Handy–Bessis bounds for a superconducting island with Josephson energy −20 cos φ + 0.2 cos 2φ + 4 cos 3φ + 1.6 sin 3φ

A superconducting island has H = 4n² + V in units of its charging energy e²/2C, with V = −20 cos φ + 0.2 cos 2φ + 4 cos 3φ + 1.6 sin 3φ. The phase φ has period 2π, and n = −i d/dφ counts Cooper pairs, with no cut-off. V has a local minimum of −18.9 at φ ≈ −0.591; a local minimum of −15.9 at φ ≈ 0.713; a local minimum of 15.5 at φ ≈ −2.86; a local maximum of −15.2 at φ ≈ 0.255; a local maximum of 16.0 at φ ≈ −2.47; a local maximum of 19.1 at φ ≈ 2.57. Bound the lowest level, E₀.

Bounds, including derived ones, are rounded outwards (lower ones down, upper ones up). Widths come from the printed numbers.

The lowest state has no node, so cₜ = ∫ψ cos tφ dφ and sₜ = ∫ψ sin tφ dφ are the moments of a positive measure. For a test function h, (H − E)h = R with
  R = −4h″ + (−20 cos φ + 0.2 cos 2φ + 4 cos 3φ + 1.6 sin 3φ − E)h.
At E = E₀, ∫Rψ dφ = 0. Taking h = cos tφ and sin tφ gives
  2cₜ₊₃ + 0.1cₜ₊₂ − 10cₜ₊₁ + [4t² − E]cₜ − 10cₜ₋₁ + 0.1cₜ₋₂ + 2cₜ₋₃ + 0.8sₜ₊₃ − 0.8sₜ₋₃ = 0
  −0.8cₜ₊₃ + 0.8cₜ₋₃ + 2sₜ₊₃ + 0.1sₜ₊₂ − 10sₜ₊₁ + [4t² − E]sₜ − 10sₜ₋₁ + 0.1sₜ₋₂ + 2sₜ₋₃ = 0
With c₀ = 1, in terms of E, c₁, s₁, c₂, s₂ and c₃,
  s₃ = 0.625E + 12.5c₁ − 0.125c₂ − 2.5c₃
  s₄ = (1600 − 25E − 1156c₁ + 160Ec₁ − 1560s₁ + 400Es₁ + 965c₂ + 4672s₂ + 84c₃)/928
  c₄ = (2000 + 5E − 720c₁ + 200Ec₁ + 312s₁ − 80Es₁ + 1663c₂ − 1120s₂ − 40c₃)/464
  s₅ = (−17856 + 290105E + 5920020c₁ − 1600Ec₁ + 548504s₁ − 1680Es₁ − 366437c₂ + 18560Ec₂ − 761280s₂ + 46400Es₂ − 974660c₃)/107648
  c₅ = (−5360 − 29025E − 482266c₁ − 420Ec₁ − 66520s₁ + 400Es₁ − 183475c₂ + 11600Ec₂ + 79376s₂ − 4640Es₂ + 232142c₃)/26912

Their Toeplitz matrix must be positive. Where that fails, some h has R > 0, which the integral above forbids at E₀. At E = −15,
  h = 27 + 25 cos φ − 2 sin φ + 10 cos 2φ − cos 3φ − 2 sin 3φ
  h″ = −25 cos φ + 2 sin φ − 40 cos 2φ + 9 cos 3φ + 18 sin 3φ
  R = 152.4 − 142.6 cos φ − 30 sin φ + 123.8 cos 2φ + 64 sin 2φ − 40.5 cos 3φ − 59 sin 3φ + 62.6 cos 4φ + 36 sin 4φ + 19.9 cos 5φ + 7.8 sin 5φ − 0.4 cos 6φ − 4.8 sin 6φ
R is positive, with minimum 0.76 at φ ≈ −0.722. As h > 0 too, the local energy E + R/h exceeds E, and E₀ > −15 (Barta).
At E = −11,
  h = −1000 − 1700 cos φ + 200 sin φ − 500 cos 2φ + 200 sin 2φ + cos 3φ + 100 sin 3φ
  h″ = 1700 cos φ − 200 sin φ + 2000 cos 2φ − 800 sin 2φ − 9 cos 3φ − 900 sin 3φ
  R = 6032 − 1509.9 cos φ + 190 sin φ + 50 cos 2φ + 640 sin 2φ + 877 cos 3φ + 1120 sin 3φ − 3620 cos 4φ − 1940 sin 4φ − 1159.9 cos 5φ + 10 sin 5φ − 78 cos 6φ + 200.8 sin 6φ
R is positive, with minimum 450 at φ ≈ −1.31. Here h changes sign at φ ≈ −1.96 and 1.95. Kept only where h < 0, so that hR < 0, the test function is a trial state of energy below E, so E₀ < −11.
The table has the best bounds found as more moments are used, each with an exactly checked h. Diagonalization guides the search for E. The interval's width is relative to the first excitation energy, E₁ − E₀ ≈ 9.05.

moments up to | matrix size | E₀ | width | seconds
harmonic 4 | 5 | [−17.1, −0.1] | 1.9 | 0.04
harmonic 6 | 7 | [−14.4, −11.6] | 0.31 | 0.05
harmonic 8 | 9 | [−13.34, −13.20] | 0.015 | 0.08
harmonic 10 | 11 | [−13.278, −13.264] | 0.0015 | 0.1
harmonic 12 | 13 | [−13.27138, −13.27073] | 7.2×10⁻⁵ | 0.2
harmonic 14 | 15 | [−13.2710579, −13.2710491] | 9.7×10⁻⁷ | 0.2
harmonic 16 | 17 | [−13.27105372, −13.27105320] | 5.7×10⁻⁸ | 0.3

Let E* be the lowest level for V = −20 cos φ + 0.2 cos 2φ + 2 cos 3φ + 1.6 sin 3φ. With test functions h,
  R = −4h″ + (−20 cos φ + 0.2 cos 2φ + 2 cos 3φ + 1.6 sin 3φ − E)h
  cₜ₊₃ + 0.1cₜ₊₂ − 10cₜ₊₁ + [4t² − E]cₜ − 10cₜ₋₁ + 0.1cₜ₋₂ + cₜ₋₃ + 0.8sₜ₊₃ − 0.8sₜ₋₃ = 0
  −0.8cₜ₊₃ + 0.8cₜ₋₃ + sₜ₊₃ + 0.1sₜ₊₂ − 10sₜ₊₁ + [4t² − E]sₜ − 10sₜ₋₁ + 0.1sₜ₋₂ + sₜ₋₃ = 0
  s₃ = 0.625E + 12.5c₁ − 0.125c₂ − 1.25c₃
  s₄ = (3200 − 25E − 1812c₁ + 320Ec₁ − 1560s₁ + 400Es₁ + 2565c₂ + 4144s₂ + 18c₃)/656
  c₄ = (1000 + 5E − 310c₁ + 100Ec₁ + 312s₁ − 80Es₁ + 963c₂ − 960s₂ − 20c₃)/164
At E = −14.5,
  h = 2700 + 2800 cos φ − 200 sin φ + 1000 cos 2φ − 100 sin 2φ + cos 3φ − 200 sin 3φ
  h″ = −2800 cos φ + 200 sin φ − 4000 cos 2φ + 400 sin 2φ − 9 cos 3φ + 1800 sin 3φ
  R = 11091 − 10999.9 cos φ − 1800 sin φ + 5670 cos 2φ + 3390 sin 2φ − 4269.5 cos 3φ − 4800 sin 3φ + 3050 cos 4φ + 4030 sin 4φ + 1080.1 cos 5φ + 680 sin 5φ + 161 cos 6φ − 199.2 sin 6φ
R is positive, with minimum 650 at φ ≈ −0.485. Also h > 0, so E* > −14.5.
At E = −12.3,
  h = −176 − 300 cos φ − 100 cos 2φ − cos 3φ + 10 sin 3φ
  h″ = 300 cos φ + 400 cos 2φ + 9 cos 3φ − 90 sin 3φ
  R = 832.2 − 500.1 cos φ − 79 sin φ − 155.2 cos 2φ − 340 sin 2φ + 569.7 cos 3φ + 201.4 sin 3φ − 300 cos 4φ − 340 sin 4φ − 100.1 cos 5φ − 79 sin 5φ − 9 cos 6φ + 9.2 sin 6φ
R is positive, with minimum 21 at φ ≈ 0.325. Here h changes sign at φ ≈ −1.87 and 1.94, so E* < −12.3.
Moments up to harmonic 16 put E* in [−13.51948511, −13.51948503], and E* − E₀ in [−0.24843191, −0.24843131].